Temple and Lehmann bounds for a Cornell potential with a Gaussian contact term for bottom–charm mesons in the p wave

In the continuum in three dimensions, H = −0.4∇² + V(r), in GeV and GeV⁻¹, for a reduced mass of 1.25, with V(r) = −0.5/r + 0.18r − 0.6e^(−r²). Bound the lowest level E with ℓ = 1, using N-term polynomials in r times r² e^(−r) or in r² times r² e^(−0.2r²) as reduced radial functions. Errors are relative to the kinetic energy.

Bounds are rounded outwards (lower ones down, upper ones up), and Temple's parameter ρ is rounded down. Errors and the gap come from the printed numbers.

Temple's bound, E ≥ ⟨H⟩ − σ²/(ρ − ⟨H⟩) with σ² = ⟨H²⟩ − ⟨H⟩², follows from (H − E)(H − ρ) ≥ 0. It needs a ρ above ⟨H⟩ and no higher than the rest of this sector's spectrum. Interval arithmetic shows V + 0.8/r² ≥ 1.3739 + 0.010520496/sinh²(0.21r) − 1.414920276 sech²(0.21r). That Pöschl–Teller potential, a constant plus 0.4[α²s(s − 1)/sinh²(αr) − α²b(b + 1) sech²(αr)] with α = 0.21, s = 1.42 and b = 8.47, adds 0.4[−α²(b − s − 2n)²] to that constant for n nodes. It therefore has its second level at 1.3739 + 0.4[−(0.21·5.05)²] ≈ 0.9240, so take ρ = 0.92. For reference, node counting gives 0.5487976 < E < 0.5487977, with a kinetic energy near 0.393. The tables give the N-term Ritz upper bound, that state's variance and Temple bound, and Lehmann's lower bound. Brackets give errors from the middle of the node count's interval.

For u = r² e^(−r), Hu/u = 1.1/r − 0.4 + 0.18r − 0.6e^(−r²). ⟨1/r⟩ = 1/2 = 0.5, ⟨r⟩ = 5/2 = 2.5 and ⟨e^(−r²)⟩ ≈ 0.0665952, so ⟨H⟩ ≈ 0.560043. The square is 1.21/r² − 0.88/r + 0.556 − 0.144r + 0.0324r² − 1.32e^(−r²)/r + 0.48e^(−r²) − 0.216r e^(−r²) + 0.36e^(−2r²), so ⟨H²⟩ ≈ 0.4033333 − 0.4400000 + 0.5560000 − 0.3600000 + 0.2430000 − 0.0926813 + 0.0319657 − 0.0159475 + 0.0083519 ≈ 0.334022 and σ² ≈ 0.020374. Temple subtracts 0.020374/0.35996 ≈ 0.05660.
With u normalized and ru added, the matrices of 1, H and H² are S ≈ [[1, 2.5], [2.5, 7.5]], H ≈ [[0.560043, 1.4057], [1.4057, 4.81941]] and G ≈ [[0.334022, 0.780934], [0.780934, 3.39838]]. From the unrounded entries, Ritz's equation is λ² − 1.59298λ + 0.578462 ≈ 0. Lehmann's bound, the best Temple bound in the span, is the root below ρ of det(G − ρH − λ(H − ρS)), here λ² − 3.27565λ + 1.47145 ≈ 0.
N | Ritz | its σ² | its Temple bound | Lehmann
1 | 0.5601 (2.9%) | 0.0204 | 0.503 (12%) | 0.503 (12%)
2 | 0.560 (2.9%) | 0.0216 | 0.500 (12%) | 0.537 (3.0%)
3 | 0.5500 (0.31%) | 0.001853 | 0.5449 (0.99%) | 0.5476 (0.30%)
4 | 0.54896 (0.041%) | 0.000323 | 0.54808 (0.18%) | 0.54832 (0.12%)
6 | 0.548841 (0.011%) | 0.000329 | 0.54795 (0.22%) | 0.54839 (0.10%)
8 | 0.548818 (0.0052%) | 0.0000893 | 0.54857 (0.058%) | 0.54866 (0.035%)
At N = 8 (2.3 s), the Ritz state's innermost 1% of probability carries 36% of σ², and its outermost 1% carries 16%. The node count's ρ = 0.956 would take Lehmann's bound to 0.548732 (0.017%).

For u = r² e^(−0.2r²), Hu/u = −0.5/r + 0.8 + 0.18r − 0.064r² − 0.6e^(−r²). ⟨1/r⟩ = 4√10/(15√π) ≈ 0.475766, ⟨r⟩ = 4√10/(3√π) ≈ 2.37883, ⟨r²⟩ = 25/4 = 6.25 and ⟨e^(−r²)⟩ = 4√14/343 ≈ 0.0436345, so ⟨H⟩ ≈ 0.564126. The square is 0.25/r² − 0.8/r + 0.46 + 0.352r − 0.07r² − 0.02304r³ + 0.004096r⁴ + 0.6e^(−r²)/r − 0.96e^(−r²) − 0.216r e^(−r²) + 0.0768r²e^(−r²) + 0.36e^(−2r²), so ⟨H²⟩ ≈ 0.06667 − 0.38061 + 0.46000 + 0.83735 − 0.43750 − 0.41106 + 0.22400 + 0.02330 − 0.04189 − 0.01198 + 0.00598 + 0.00408 ≈ 0.33834 and σ² ≈ 0.02010. Temple subtracts 0.02010/0.3559 ≈ 0.05648.
Adding r²u gives S ≈ [[1, 6.25], [6.25, 54.6875]], H ≈ [[0.564126, 3.47526], [3.47526, 37.4517]] and G ≈ [[0.338336, 2.00298], [2.00298, 29.0492]]. From the unrounded entries, Ritz's equation is λ² − 1.59115λ + 0.579206 ≈ 0. Lehmann's is λ² − 1.98412λ + 0.752136 ≈ 0.
N | Ritz | its σ² | its Temple bound | Lehmann
1 | 0.5642 (3.9%) | 0.0201 | 0.507 (11%) | 0.507 (11%)
2 | 0.5638 (3.8%) | 0.01952 | 0.508 (10%) | 0.510 (9.9%)
3 | 0.5527 (0.99%) | 0.0102 | 0.524 (6.3%) | 0.533 (4.0%)
4 | 0.551897 (0.79%) | 0.009165 | 0.526 (5.8%) | 0.533 (4.0%)
6 | 0.5500 (0.31%) | 0.00519 | 0.535 (3.5%) | 0.5399 (2.3%)
8 | 0.54930 (0.13%) | 0.00316 | 0.5407 (2.1%) | 0.5427 (1.6%)
At N = 8 (0.1 s), the Ritz state's innermost 1% of probability carries 61% of σ², and its outermost 1% carries 4%.

With ρ = 0.92, the tables give at best 0.54866 ≤ E ≤ 0.548818, a gap of 0.040%.